Casimir inequalities for the spin-(½, 2) Heisenberg comb

Each cell n ∈ ℤ has spins aₙ and bₙ of lengths ½ and 2 (ħ = 1), and

H = Σₙ [aₙ·aₙ₊₁ + aₙ·bₙ].

Bound the ground-state energy per cell, e, in exact rationals by adding angular momenta.

Bounds and percentage ranges are rounded outwards (lower ends down, upper ends up). The gap and percentages come from the printed bounds.

Averaged over n, let x = ⟨aₙ·aₙ₊₁⟩ and y = ⟨aₙ·bₙ⟩, so that e = x + y. A block here is two groups of spins, with one coupling inside each and one between them. The pairs in a group of total length A add up to [A(A + 1) − Σs(s + 1)]/2, and groups of lengths A ≥ B have a scalar product in [−B(A + 1), AB]. A block's lowest level is a linear inequality on the means, and a linear program combines these.

Single bonds give x ≥ −3/4 and y ≥ −3/2, so e ≥ −3/4 − 3/2 = −9/4 = −2.25.

Blocks of three spins:
- a₁·(b₁ + a₂) ≥ −½×(5/2 + 1), so x + y ≥ −7/4 (the last optimum had −9/4).
Then e = (x + y) ≥ −7/4 = −1.75. An optimal point is x = −1/2, y = −5/4. Such blocks of four, five or six gain nothing in x and y alone.

All two-group blocks of up to six among seven consecutive spins (ordered a₁, b₁, a₂, …), with 10 unknowns, stay at −7/4.

From above, take products of blocks in which two groups at full length are coupled to their least total spin. The projection theorem gives the moments, and a bond between blocks has their product. Periods of 1, 2, 3 and 4 cells were searched.
- Single spins, repeated every two cells: point a₁, b₂ up and b₁, a₂ down. Then x = −1/4 and y = −1, so e ≤ −5/4 = −1.25.
- Pairs, repeated every two cells: couple b₁ with a₁ to total spin 3/2, pointing up, so that ⟨a₁·b₁⟩ = −3/2, ⟨bᶻ₁⟩ = 9/5 and ⟨aᶻ₁⟩ = −3/10; likewise b₂ with a₂, pointing down. Then x = −9/100 and y = −3/2, so e ≤ −159/100 = −1.59.
- Up to five spins: nothing lower was found.

Numerically, locally translation-invariant density matrices on 7 spins certify e ≥ −1.6769 (1 s for the best cluster tried), and a matrix-product state of bond dimension 32 certifies e ≤ −1.6683 (2 s). The gap between the rational bounds −7/4 and −159/100 is 0.160, about 9.6% of |e| ≈ 1.6683. By the numerical bounds, the rational lower bound's own error is 45 to 52% of that gap.

The matrix-product state has x = −0.221 and y = −1.447 (uncertified).

With coupling J on the y bonds, e = x + Jy. Other blocks then matter too:
- a₂·(a₁ + a₃) ≥ −½×(1 + 1), so x ≥ −1/2.
- a₂·(a₁ + b₂ + a₃) ≥ −½×(3 + 1), so 2x + y ≥ −2.

J | optimal x, y | e ≥
0 to 1/2 | −1/2, −1 | −1/2 − J
1/2 to 4 | −1/4, −3/2 | −1/4 − (3/2)J